Bounding an observable with 2-RDM conditions: 6 electrons in 6 orbitals of the singlet [C]=C=CS

The singlet C₃H₂S (SMILES [C]=C=CS, with its heavy atoms numbered from the left). It lies in the xy plane. Bond lengths in Å: C1–C2 1.26. We keep 6 electrons in 6 atom-centred combinations of RHF/cc-pVDZ orbitals, and freeze the other 30. They are 1 = sp(C1→C2), 2 = sp(C2→C1), 3 = sp(C1), 4 = p(C1), 5 = p(C2), 6 = pz(C1).

H = Σ h_pq E_pq + ½ Σ (pq|rs)(E_pq E_rs − δ_qr E_ps), where E_pq = a_p†a_q + b_p†b_q, and a and b annihilate up and down electrons. Our bounds are for this finite model, defined by these rounded integrals, with h_pq = h_qp, (pq|rs) = (qp|rs) = (rs|pq) and all others zero. All energies are in millihartree.
h11 = −2959, h22 = −2749, h33 = −2678, h44 = −2662, h55 = −2328, h66 = −2557, h12 = −742, h13 = −114, h14 = 1, h23 = 25, h24 = −1, h45 = −129
(11|11) = 864, (11|22) = 584, (11|33) = 536, (11|44) = 637, (11|55) = 428, (11|66) = 601, (22|22) = 863, (22|33) = 362, (22|44) = 432, (22|55) = 638, (22|66) = 446, (33|33) = 638, (33|44) = 548, (33|55) = 289, (33|66) = 524, (44|44) = 615, (44|55) = 350, (44|66) = 524, (55|55) = 618, (55|66) = 363, (66|66) = 557
(12|12) = 16, (13|13) = 22, (14|14) = 82, (15|15) = 4, (16|16) = 63, (23|23) = 26, (24|24) = 4, (25|25) = 89, (26|26) = 7, (34|34) = 82, (35|35) = 4, (36|36) = 80, (45|45) = 7, (46|46) = 28, (56|56) = 5
(11|12) = 20, (11|13) = 17, (11|23) = −19, (11|45) = −5, (22|12) = 19, (22|13) = 14, (22|23) = −90, (22|45) = −8, (33|12) = −19, (33|13) = −25, (33|23) = 46, (33|45) = −21, (44|12) = −1, (44|13) = 18, (44|14) = 1, (44|23) = 10, (44|45) = −12, (55|12) = 3, (55|13) = 16, (55|23) = −62, (55|45) = −12, (66|12) = −5, (66|13) = 15, (66|23) = 4, (66|45) = −14
(12|13) = 4, (12|23) = −8, (12|45) = 7, (13|23) = −11, (13|45) = 2, (14|15) = 10, (14|24) = 6, (14|25) = 28, (14|34) = 49, (14|35) = −7, (15|24) = 3, (15|25) = 7, (15|34) = 5, (15|35) = −1, (16|26) = −3, (16|36) = 42, (23|45) = −2, (24|25) = 7, (24|34) = 8, (24|35) = −2, (25|34) = 14, (25|35) = −14, (26|36) = 2, (34|35) = −12, (46|56) = −2

We want two-sided bounds on A = s4, the probability that p(C1) is singly occupied, in the lowest singlet. Which conditions matter for it? The variational 2-RDM (two-electron reduced density matrix) lower bound, or bootstrap, is a semidefinite program. Its unknowns are the one- and two-body moments (expectation values), and it minimizes ⟨H⟩ under conditions that the true state meets. The moments that it finds, the minimizer, need not be those of any state. They can be taken real, and averaged over spin rotations and the changes of orbitals' signs that leave H unchanged. We start with the sum rules ⟨N⟩ = 6, ⟨E_pq N⟩ = 6⟨E_pq⟩ and ⟨S²⟩ = 0, and with ⟨O†O⟩ ≥ 0 for every O that removes two electrons (the P condition), adds two (Q) or moves one (G). To bound A, we minimize ⟨A⟩ or ⟨−A⟩ instead, with the ceiling ⟨H⟩ ≤ −10767.74, which is just above the energy of the trial state. At each step we try further conditions, going on to larger ones, up to a limit, if none gains much. We shortlist them by their results, and from that list keep the cheapest that narrows the range at least two thirds as much as the best. Tables also give the gain in the energy bound.

For orbital 1, say, α1 = a1†a1, β1 = b1†b1, α1′ = 1 − α1, n1 = E11, m1 = 2 − n1, q1 = n1 − 1, S1 is its spin, and s1 and d1 project on single and double occupation. A configuration lists the number of electrons in each orbital. We compare with a trial state, here the lowest singlet eigenvector, at −10767.749. Its main configurations, with their weights rounded down, are 112110 33.7%, 022110 16.5%, 112020 12.7%, 202110 11.7%, 112200 6.5%, 202020 6.3%. Numbers are computed in floating point unless they are called proved. Proved bounds are rounded outwards. Unproved energies and gains can be off by 1 in their last digit, as we round them so that they add up. Working uses the printed numbers, an expectation value given without working uses the unrounded moments, and a 0 may be a small number rounded.

The trial state has ⟨A⟩ = 0.6293. Adding λA to H, made Hermitian, would change its energy by λ⟨A⟩ − ½χλ² to second order, with χ = 0.613 per hartree. So actual states with a small extra energy g can shift ⟨A⟩ by about √(2χg). P, Q and G bound the energy by −10774.260, which is g = 6.520 below the ceiling, and that suggests a range of ±0.0894. Diagonalizing H + λA for all λ shows that actual singlet states within that g shift it by −0.0914 and +0.0866 at most.

Step 1. The range is 0.5344 to 0.7212, a width of 0.1868. We always look at the end that is further from the trial state's value. Here that is the lower end, the minimizer of ⟨A⟩. We show a few of the moments, rounded, in units of 10⁻⁴. We mostly pick ones that differ a lot from the trial state's, or that A or a test below depends on.
moment | meaning | trial state | minimizer
d6 | pz(C1) doubly occupied | 132 | 162
q4 | excess electrons in p(C1) | −1062 | −1493
q5 | excess electrons in p(C2) | 1108 | 1532
s4 | p(C1) singly occupied | 6293 | 5344
S4·S5 | spin correlation of p(C1) and p(C2) | −4708 | −4035
S5·S6 | spin correlation of p(C2) and pz(C1) | 0 | −62
E54 | an electron from p(C1) to p(C2) | 9427 | 9570
Against the trial state, the minimizer changes the terms of H that move no electrons by +8.41. Among the others, it saves most on moving an electron from p(C1) to p(C2) (−5.54), then a pair from sp(C1) to p(C1) (−3.55), then an electron from sp(C1) to sp(C1→C2) (−1.72).

In the first two steps we search separately for broken equations ⟨[H, E_pq]⟩ = 0, and may reserve a numbered test for one of them, even if other kinds of test promise more. To find the other numbered tests, we scan thousands of simple inequalities at the minimizer, and pick a few that it breaks, favouring short ones with a large estimated gain.

(1) An eigenstate's energy doesn't change to first order when p(C2) is rotated into p(C1), so ⟨[H, E45]⟩ = 0. We write out the commutator's largest terms, with the moments as plain numbers, and add the others last.
⟨[H, E45]⟩ = ⟨360 E54 − 254 E54n5 − 251 E54m4 − 85 E24E52 + 78 E14E51 − 192.5 q5 + 192.5 q4 + …⟩ = 360(0.957) − 254(0.5609) − 251(0.5626) − 85(−0.5011) + 78(−0.4548) − 192.5(0.1532) + 192.5(−0.1493) + (−29.89) ≈ −20.16, which is impossible.

(2) W = S5·S6 − S1·S6 vanishes unless pz(C1) has an unpaired electron. If only orbital 5 has one too, W ≥ −¾, and if only 1 has, W ≥ −¼. If both have, W is 0 in the quartet and ±½√3 in the doublets. So, rounding down, W ≥ −⅞ s6.
⟨⅞ s6 + S5·S6 − S1·S6⟩ = ⅞(52) + (−62) − 14 = −30.5, which is impossible. The trial state gives 0.

(3) X = α4 + α5 − β4 takes integer values, so X(X − 1) ≥ 0.
⟨½X(X − 1)⟩ = ⟨β4 − α4β4 + α4α5 − β4α5⟩ = 4253 − 1581 + 36 − 2726 = −18, which is impossible. The trial state gives 7.9.

Erdahl's T2 condition is ⟨O†O + OO†⟩ ≥ 0 for any sum O of products of a creator followed by two annihilators. The three-body terms cancel. T2′ extends T2 by letting each of its two squares add its own single annihilators, on any of the same orbitals, to O. Braces limit O to some orbitals. Three sets in braces give the orbitals for each of O's three factors. Doublet or quartet limits O to that spin. We can ask that a few orbitals have a positive reduced density matrix, with only the electron numbers and spins that the other orbitals can complete. Its higher moments are new unknowns, shared with any other condition on those orbitals. The Brillouin conditions are ⟨[H, E_pq]⟩ = 0, which holds in any eigenstate.
A condition's cost is its number of Lagrange multipliers: one for an equation or inequality, and r(r + 1)/2 for each spin block with r rows, which makes 2034 for P, Q and G.
To search for good orbitals for a type of condition, we estimate the gains of many choices for the end that we look at, solve with up to three of the most promising, and list the best for that end. Other candidates may just take the orbitals of a numbered test. In all we solve with 15 conditions, and list 8.
condition | cost | energy gain | least ⟨A⟩ | greatest ⟨A⟩ | width
(1) alone | 1 | 0.000 | 0.5364 | 0.7193 | 0.1829
Brillouin conditions | 15 | 0.000 | 0.5366 | 0.7191 | 0.1825
(3) for every choice of orbitals | 30 | 0.001 | 0.5357 | 0.7212 | 0.1855
T2′ on {6}†{6}{4,5} | 58 | 0.001 | 0.5358 | 0.7212 | 0.1854
T2′ on {4,5} | 81 | 0.000 | 0.5358 | 0.7212 | 0.1854
density matrix of {3,4,5} | 105 | 1.341 | 0.5456 | 0.7097 | 0.1641
(2) for every choice of orbitals | 120 | 0.053 | 0.5360 | 0.7206 | 0.1846
quartet T2 on {1,4,5}†{1,4,5}{2,4,5} | 171 | 0.647 | 0.5434 | 0.7171 | 0.1737
The Brillouin conditions close 0% of the energy gap, and 2% of the range. We keep the density matrix of {3,4,5}.

Step 2. We look at the lower end, the minimizer of ⟨A⟩.
moment | meaning | trial state | minimizer
s4 | p(C1) singly occupied | 6293 | 5456
q2q5 | excess electrons in sp(C2→C1) times excess electrons in p(C2) | −503 | −650
S1·S6 | spin correlation of sp(C1→C2) and pz(C1) | 0 | 19
S4·S5 | spin correlation of p(C1) and p(C2) | −4708 | −4085
E54 | an electron from p(C1) to p(C2) | 9427 | 9592

(4) The spin of sp(C1→C2) can couple to pz(C1) only while that holds one electron, and S1·S6 is −¾ in a singlet and ¼ in a triplet. So S1·S6 ≤ ¼ s6.
⟨¼ s6 − S1·S6⟩ = ¼(44) − 19 = −8, which is impossible. The trial state gives 0.

(5) X = α1 + α2 + α5 − 1 takes integer values, so X(X − 1) ≥ 0.
⟨½X(X − 1)⟩ = ⟨1 − α1 − α2 − α5 + α1α2 + α1α5 + α2α5⟩ = 10000 − 4753 − 5246 − 5751 + 6 + 2827 + 2911 = −6, which is impossible. The trial state gives 4.7.

T1 is like T2, but for products of three annihilators.
We solve with 14 conditions, and list 9.
condition | cost | energy gain | least ⟨A⟩ | greatest ⟨A⟩ | width
(5) alone | 1 | 0.101 | 0.5465 | 0.7091 | 0.1626
(4) alone | 1 | 0.045 | 0.5460 | 0.7091 | 0.1631
Brillouin conditions | 15 | 0.000 | 0.5477 | 0.7080 | 0.1603
(4) for every choice of orbitals | 30 | 0.045 | 0.5460 | 0.7091 | 0.1631
T2′ on {6}†{1,2}{2,6} | 97 | 0.219 | 0.5466 | 0.7082 | 0.1616
density matrix of {1,2,5} | 105 | 0.462 | 0.5519 | 0.7063 | 0.1544
T1 on {1,2}{4,5}{1,2,3} | 157 | 1.522 | 0.5611 | 0.6980 | 0.1369
T1 on {1,2,3,4} | 220 | 0.718 | 0.5537 | 0.7045 | 0.1508
quartet T2 on {1,2,3,5} | 300 | 1.236 | 0.5577 | 0.6999 | 0.1422
We keep T1 on {1,2}{4,5}{1,2,3}.

Step 3. We look at the upper end, the minimizer of ⟨−A⟩. The unit is now 10⁻⁵.
moment | meaning | trial state | minimizer
d6 | pz(C1) doubly occupied | 1322 | 1489
s4 | p(C1) singly occupied | 62931 | 69803
s5 | p(C2) singly occupied | 62931 | 69803
S4·S5 | spin correlation of p(C1) and p(C2) | −47079 | −52057
E13 | an electron from sp(C1) to sp(C1→C2) | 899 | 1265

(6) This tests the spins and occupations of sp(C1), p(C1) and pz(C1) with the T2 operators u = b6†a4a6, v = b3†a3a4 and w = b5†a4a5, writing (u,v) for ⟨u†v + vu†⟩.
(u,u) = ⟨α4α6β6′ + α4′α6′β6⟩ = ⟨β6 + α4α6 − α4β6 − α6β6⟩ = 1621 + 785 − 913 − 1489 = 4
(v,v) = ⟨α3β3′α4 + α3′β3α4′⟩ = ⟨α3′ − α3′β3′ − α3′α4 + β3′α4⟩ = 1787 − 1610 − 1063 + 1111 = 225
(w,w) = ⟨α4α5β5′ + α4′α5′β5⟩ = ⟨β5 + α4α5 − α4β5 − α5β5⟩ = 54064 + 320 − 35025 − 19163 = 196
(u,v) = ⟨a3†b6†b3a6⟩ = 104
(u,w) = ⟨−a5†b6†b5a6⟩ = −27
(v,w) = ⟨a3†b5†b3a5⟩ = 28
For O = 4u − 2v + w, (O,O) = 16(4) + 4(225) + 196 − 16(104) + 8(−27) − 4(28) = −832, which is impossible. The trial state gives 423.

(7) The spin of pz(C1) can't pair fully with sp(C1) and p(C1) at once. They have spin j ≤ 1, and its product with a spin ½ is at least −(j + 1)/2. So S6·(S3 + S4) ≥ −s6.
⟨s6 + S3·S6 + S4·S6⟩ = 263 + (−156) + (−191) = −84, which is impossible. The trial state gives 0.

We solve with 11 conditions, and list 8.
condition | cost | energy gain | least ⟨A⟩ | greatest ⟨A⟩ | width
(6) alone | 1 | 0.082 | 0.5611 | 0.6970 | 0.1359
(7) alone | 1 | 0.044 | 0.5611 | 0.6975 | 0.1364
(6) with any coefficients | 6 | 0.082 | 0.5611 | 0.6970 | 0.1359
Brillouin conditions | 15 | 0.000 | 0.5629 | 0.6965 | 0.1336
T1 on {1,3}{1,2,3}{2,3,6} | 146 | 0.524 | 0.5653 | 0.6918 | 0.1265
T1 on {1,2,3,6} | 220 | 0.677 | 0.5666 | 0.6901 | 0.1235
density matrices of {1,2,3}, {1,2,6} and {1,3,6} | 315 | 1.280 | 0.5723 | 0.6833 | 0.1110
T2′ on {1,2,6}†{6}{1,2,3,6} | 480 | 0.331 | 0.5625 | 0.6945 | 0.1320
We keep the density matrices of {1,2,3}, {1,2,6} and {1,3,6}.

Step 4. We look at the lower end, the minimizer of ⟨A⟩.
moment | meaning | trial state | minimizer
s4 | p(C1) singly occupied | 62931 | 57234
q4q5 | excess electrons in p(C1) times excess electrons in p(C2) | −36513 | −41778
S4·S5 | spin correlation of p(C1) and p(C2) | −47079 | −42850
E54 | an electron from p(C1) to p(C2) | 94274 | 95844
E51E42 | electrons from sp(C1→C2) to p(C2) and from sp(C2→C1) to p(C1) | 1565 | 2980

(8) This tests the amplitude for moving two electrons from sp(C1→C2) and sp(C2→C1) to p(C1) and p(C2) with the T2 operators u = b4†a1a2, v = b4†a4a5 and w = b6†a5a6.
(u,u) = ⟨α1α2β4′ + α1′α2′β4⟩ = ⟨β4 + α1α2 − α1β4 − α2β4⟩ = 43188 + 130 − 18223 − 24998 = 97
(v,v) = ⟨α4β4′α5 + α4′β4α5′⟩ = ⟨β4 − α4β4 + α4α5 − β4α5⟩ = 43188 − 14571 + 342 − 28909 = 50
(w,w) = ⟨α5α6β6′ + α5′α6′β6⟩ = ⟨β6 + α5α6 − α5β6 − α6β6⟩ = 1642 + 561 − 666 − 1546 = −9, which is already impossible
(u,v) = ⟨a4†a5†a2a1⟩ = −108
(u,w) = 0
(v,w) = ⟨a4†b6†b4a6⟩ = 16
For O = u + v − w, (O,O) = 97 + 50 + (−9) + 2(−108) − 2(0) − 2(16) = −110, which is impossible. The trial state gives 67.

(9) This tests the amplitude for moving two electrons from sp(C1→C2) and sp(C2→C1) to p(C1) and p(C2) with the T1 operators u = a4a5a6 and v = a1a2a6.
(u,u) = ⟨α4α5α6 + α4′α5′α6′⟩ = ⟨1 − α4 − α5 − α6 + α4α5 + α4α6 + α5α6⟩ = 100000 − 43188 − 56952 − 1642 + 342 + 899 + 561 = 20
(v,v) = ⟨α1α2α6 + α1′α2′α6′⟩ = ⟨1 − α1 − α2 − α6 + α1α2 + α1α6 + α2α6⟩ = 100000 − 47439 − 52594 − 1642 + 130 + 761 + 874 = 90
(u,v) = ⟨a4†a5†a2a1⟩ = −108
For O = 2u + v, (O,O) = 4(20) + 90 + 4(−108) = −262, which is impossible. The trial state gives 87.

We solve with 26 conditions, and list 10. From a long list like this one we also drop some at random, but never the best of all for that end.
condition | cost | energy gain | least ⟨A⟩ | greatest ⟨A⟩ | width
(9) with any coefficients | 3 | 0.219 | 0.5755 | 0.6818 | 0.1063
(8) with any coefficients | 6 | 0.094 | 0.5742 | 0.6829 | 0.1087
Brillouin conditions | 15 | 0.004 | 0.5739 | 0.6820 | 0.1081
T1 on {6}{1,4}{2,5} | 46 | 0.224 | 0.5756 | 0.6817 | 0.1061
density matrix of {1,2,4} | 105 | 0.198 | 0.5757 | 0.6813 | 0.1056
density matrices of {1,2,4}, {1,2,5}, {1,3,4} and {4,5,6} | 420 | 0.469 | 0.5795 | 0.6777 | 0.0982
density matrix of {1,2,3,5} | 860 | 1.105 | 0.5909 | 0.6699 | 0.0790
quartet T2 on {1,2,3,4,5} | 1275 | 0.973 | 0.5869 | 0.6709 | 0.0840
all of T1 | 2695 | 1.191 | 0.5901 | 0.6692 | 0.0791
quartet T2 | 4095 | 1.149 | 0.5908 | 0.6690 | 0.0782
We keep the density matrix of {1,2,3,5}.

Step 5. We look at the upper end, the minimizer of ⟨−A⟩. The unit is now 10⁻⁴.
moment | meaning | trial state | minimizer
s4 | p(C1) singly occupied | 6293 | 6699
s5 | p(C2) singly occupied | 6293 | 6705
S4·S5 | spin correlation of p(C1) and p(C2) | −4708 | −5015
E63² | a pair from sp(C1) to pz(C1) | −2208 | −2298
E12E54 | electrons from sp(C2→C1) to sp(C1→C2) and from p(C1) to p(C2) | 10193 | 9976

(10) This tests the amplitude for moving two electrons from sp(C2→C1) and p(C1) to sp(C1→C2) and p(C2) with the T2 operators u = b4†a4a5, v = b1†a1a5 and w = b1†a2a4.
(u,u) = ⟨α4β4′α5 + α4′β4α5′⟩ = ⟨β4 − α4β4 + α4α5 − β4α5⟩ = 4554 − 1205 + 25 − 3368 = 6
(v,v) = ⟨α1β1′α5 + α1′β1α5′⟩ = ⟨β1 − α1β1 + α1α5 − β1α5⟩ = 4700 − 1997 + 2631 − 2762 = 2572
(w,w) = ⟨β1′α2α4 + β1α2′α4′⟩ = ⟨β1 − β1α2 − β1α4 + α2α4⟩ = 4700 − 2705 − 1950 + 2479 = 2524
(u,v) = ⟨−a1†b4†b1a4⟩ = 122
(u,w) = ⟨a5†b1†b4a2⟩ = 92
(v,w) = ⟨a1†a5†a4a2⟩ = 2448
For O = 20u − 3v + 2w, (O,O) = 400(6) + 9(2572) + 4(2524) − 120(122) + 80(92) − 12(2448) = −1012, which is impossible. The trial state gives 626.

We solve with 14 conditions, and list 7.
condition | cost | energy gain | least ⟨A⟩ | greatest ⟨A⟩ | width
Brillouin conditions | 15 | 0.001 | 0.5920 | 0.6689 | 0.0769
T2 on {1,4}†{1,4}{2,5} | 172 | 0.034 | 0.5915 | 0.6695 | 0.0780
quartet T2 on {2,4,5,6} | 300 | 0.219 | 0.5946 | 0.6669 | 0.0723
quartet T2 on {1,3,4,5}†{1,3,4,5}{2,3,4,5} | 820 | 0.388 | 0.5971 | 0.6627 | 0.0656
T2 on {3,4,5}†{2,5}{1,3,4} | 837 | 0.241 | 0.5940 | 0.6653 | 0.0713
density matrix of {1,2,4,5} | 860 | 0.274 | 0.5956 | 0.6653 | 0.0697
density matrix of {1,3,4,5} | 860 | 0.963 | 0.6098 | 0.6487 | 0.0389
We keep the density matrix of {1,3,4,5}.

For comparison, we add whole conditions to P, Q and G in place of ours.
condition | cost | energy gap | width | width with the Brillouin conditions too
all of T1 | 2695 | 1.439 | 0.0867 | 0.0846
all of T2′ | 30201 | 0.064 | 0.0190 | 0.0185

For the conditions that we kept, the Lagrange multipliers write A and −A as constants plus terms with nonnegative expectation values (sum-of-squares certificates, too long to print). Rounding them and the trial state, checking in exact arithmetic and rounding the result outwards proves 0.6098 ≤ ⟨A⟩ ≤ 0.6488.